Error bounds on the valence population of Cl in GaCl

GaCl has a bond of 2.24 Å, with z pointing from Ga to Cl. Ĥ is the Coulomb Hamiltonian of 10 electrons (38 more are frozen) in 8 orbitals: 10σ² 11σ² 5π⁴ 12σ² of Hartree–Fock (RHF) in cc-pVTZ, and the 3 virtual combinations closest to the STO-3G space. Its rounded integrals define a finite-basis problem, not the continuum one. Energies are in mEh, with totals counted from E(RHF) = −2382.880 Eh. The Fock levels are 10σ −1042 (90% on Cl), 11σ −538 (59% on Cl), 5π −441 (96% on Cl), 12σ −353 (74% on Ga), 6π 112 (96% on Ga) and 13σ 274 (78% on Ga). Percentages are uncertified weights of orbitals on atoms and, below, of vectors in excitations i → a of the RHF determinant (only the largest are listed).

ψ is the lowest of 328 ¹A₁ states (in C₂v), and A is the valence population of Cl, the number of electrons in its atomic orbitals. Operators are projected on these states. Atomic orbitals are the valence STO-3G functions, projected on the active orbitals and Löwdin-orthogonalized. Enclose ⟨A⟩ in ψ from the means E, a and standard deviations σ, Δ of Ĥ, A in trial states φ: the normalized Møller–Plesset wavefunctions through a given order. A sharp floor under the second level may be used. Bounds are rounded outwards. Widths are taken from the printed bounds; other table entries, intermediate steps and diagnostics use unrounded values.

As an exception, ratios quoted in the text come from the printed numbers. Bounds on sin θ are rounded up, and the worst-case cos θ down.

The one-electron matrix of A has the rounded eigenvalues 0 (×4), 1 (×4). Filling the unrounded ones from either end with 5 pairs gives A₋ = 2 ≤ A ≤ A₊ = 8. Shell by shell, RHF gives 2×0.9258 (10σ) + 2×0.5879 (11σ) + 4×0.9590 (5π) + 2×0.2608 (12σ) ≈ 7.385. The determinant's Δ² = 2×0.282² (11σ → 13σ) + 4×0.198² (5π → 6π) + 2×0.223² (12σ → 13σ) + 2×0.213² (10σ → 13σ) ≈ 0.71², and its σ² = 165² is 19% 12σ² → 6π², 18% 11σ 12σ → 6π² and 14% 12σ² → 13σ². The second ¹A₁ level (88% 5π → 6π), rounded down, is β = 256. A verified Cholesky factorization of Ĥ − β plus a rank-one term proves that only ψ lies below it (this step needs the whole matrix, and is not timed below).

Write ψ = φ cos θ + χ sin θ, with χ ⊥ φ. Any admixture of levels above β adds to the spread of φ's energy, so (Temple, Eckart) tan θ ≤ σ/(β − E), which for order 1 is 65.81/(256 + 28.5): at worst, sin θ = 0.2254 and cos θ = 0.9742. If B ⪰ 0 has mean b in φ, Cauchy–Schwarz gives ⟨B⟩ ≥ ⟨ψ|B|φ⟩²/b ≥ (b cos θ − Δ sin θ)²/b for a positive bracket (Weinhold). Here a = 7.378 and Δ = 0.6620. For B = A − 2 the bracket is 5.378×0.9742 − 0.6620×0.2254 = 5.090, so ⟨A⟩ ≥ 2 + 5.090²/5.378 ≈ 6.81. For B = 8 − A the bracket is 0.622×0.9742 − 0.6620×0.2254 = 0.457, so ⟨A⟩ ≤ 8 − 0.457²/0.622 ≈ 7.67.

The same steps for each trial state, with the milliseconds taken to find it, give:
φ | dimension | ms | E | σ | a | Δ | sin θ ≤ | lower | upper
RHF | 1 | <0.1 | 0.0 | 165 | 7.385 | 0.712 | 0.542 | 5.18 | 7.98
order 1 | 44 | 0.2 | −28.5 | 65.8 | 7.378 | 0.662 | 0.226 | 6.81 | 7.67
order 2 | 251 | 0.3 | −33.0 | 32.8 | 7.354 | 0.663 | 0.113 | 7.13 | 7.51
order 3 | 328 | 0.3 | −33.8 | 21.9 | 7.349 | 0.658 | 0.0755 | 7.21 | 7.45
order 4 | 328 | 0.4 | −33.9 | 19.2 | 7.343 | 0.660 | 0.0660 | 7.23 | 7.44
order 6 | 328 | 0.5 | −34.0 | 20.6 | 7.341 | 0.659 | 0.0711 | 7.22 | 7.44
order 8 | 328 | 0.6 | −33.9 | 24.5 | 7.341 | 0.659 | 0.0843 | 7.19 | 7.46

Order 6 has a lower energy than order 4 but a weaker bound on θ. Every interval contains the RHF value, 7.385, so the direction of the correlation shift is not decided. The net charge on Cl, 7 − ⟨A⟩, lies in [−0.44, −0.23]. The width at order 4 is 4.8 times 0.0438, the distance from RHF's 7.3850 to the uncertified true 7.3412.

Diagonalization (uncertified) gives E₀ = −34.04 and ⟨A⟩ = 7.3412, and locates the slack. For some of the trial states, the table compares the bound on sin θ that an exact E₀ would allow with the true value, and then shows what the error χ is made of and how much it changes ⟨A⟩:
φ | E − E₀ | Eckart's √((E − E₀)/(β − E₀)) | true sin θ | χ | unsigned cosine of χ and (A − a)φ | linear term, sin 2θ ⟨χ, Aφ⟩ | ⟨A⟩ − a
order 1 | 5.5 | 0.14 | 0.095 | 71% doubles | 0.29 | −0.036 | −0.037
order 2 | 1.1 | 0.061 | 0.041 | 68% doubles | 0.22 | −0.012 | −0.012
order 3 | 0.26 | 0.031 | 0.018 | 42% doubles | 0.31 | −0.0074 | −0.0076
order 4 | 0.11 | 0.020 | 0.0085 | 45% doubles | 0.19 | −0.0022 | −0.0023
order 6 | 0.083 | 0.017 | 0.0044 | 34% quadruples | 0.013 | −7.8×10⁻⁵ | −0.00016

At order 2, the bound on sin θ is 2.8 times the truth: it allows for an error only 290 above E₀, while the root-mean-square excitation is 809. For order 2, (A − a)φ is 96% singles and χ mainly doubles, and taking the two as parallel overstates the linear term 4.5-fold.

With order 4's sin θ ≤ 0.0660, other observables are bounded too:
observable | range | RHF | a | Δ | lower | upper
inverse-distance sum at Ga, Σ1/r over the active electrons, with r measured from the Ga nucleus (in a₀⁻¹) | [2.92, 4.63] | 3.111 | 3.120 | 0.144 | 3.100 | 3.146
dipole moment μ_z, Σqz over all charges q, about the centre of nuclear charge (in D) | [−16.2, 60] | −2.6 | −2.5 | 6.57 | −3.4 | −1.3

Varying Ga–Cl, with new orbitals, order 4 gives:
Ga–Cl | β − E | σ | sin θ ≤ | range | a | Δ | lower | upper
1.90 Å | 351 | 9.41 | 0.0269 | [2, 8] | 7.154 | 0.749 | 7.109 | 7.194
2.24 Å | 290 | 19.2 | 0.0660 | [2, 8] | 7.34 | 0.660 | 7.23 | 7.44
2.60 Å | 239 | 28.2 | 0.117 | [2, 8] | 7.51 | 0.579 | 7.30 | 7.65
3.00 Å | 199 | 33.2 | 0.165 | [2, 8] | 7.66 | 0.502 | 7.34 | 7.82
3.60 Å | 164 | 34.0 | 0.203 | [2, 8] | 7.82 | 0.392 | 7.42 | 7.95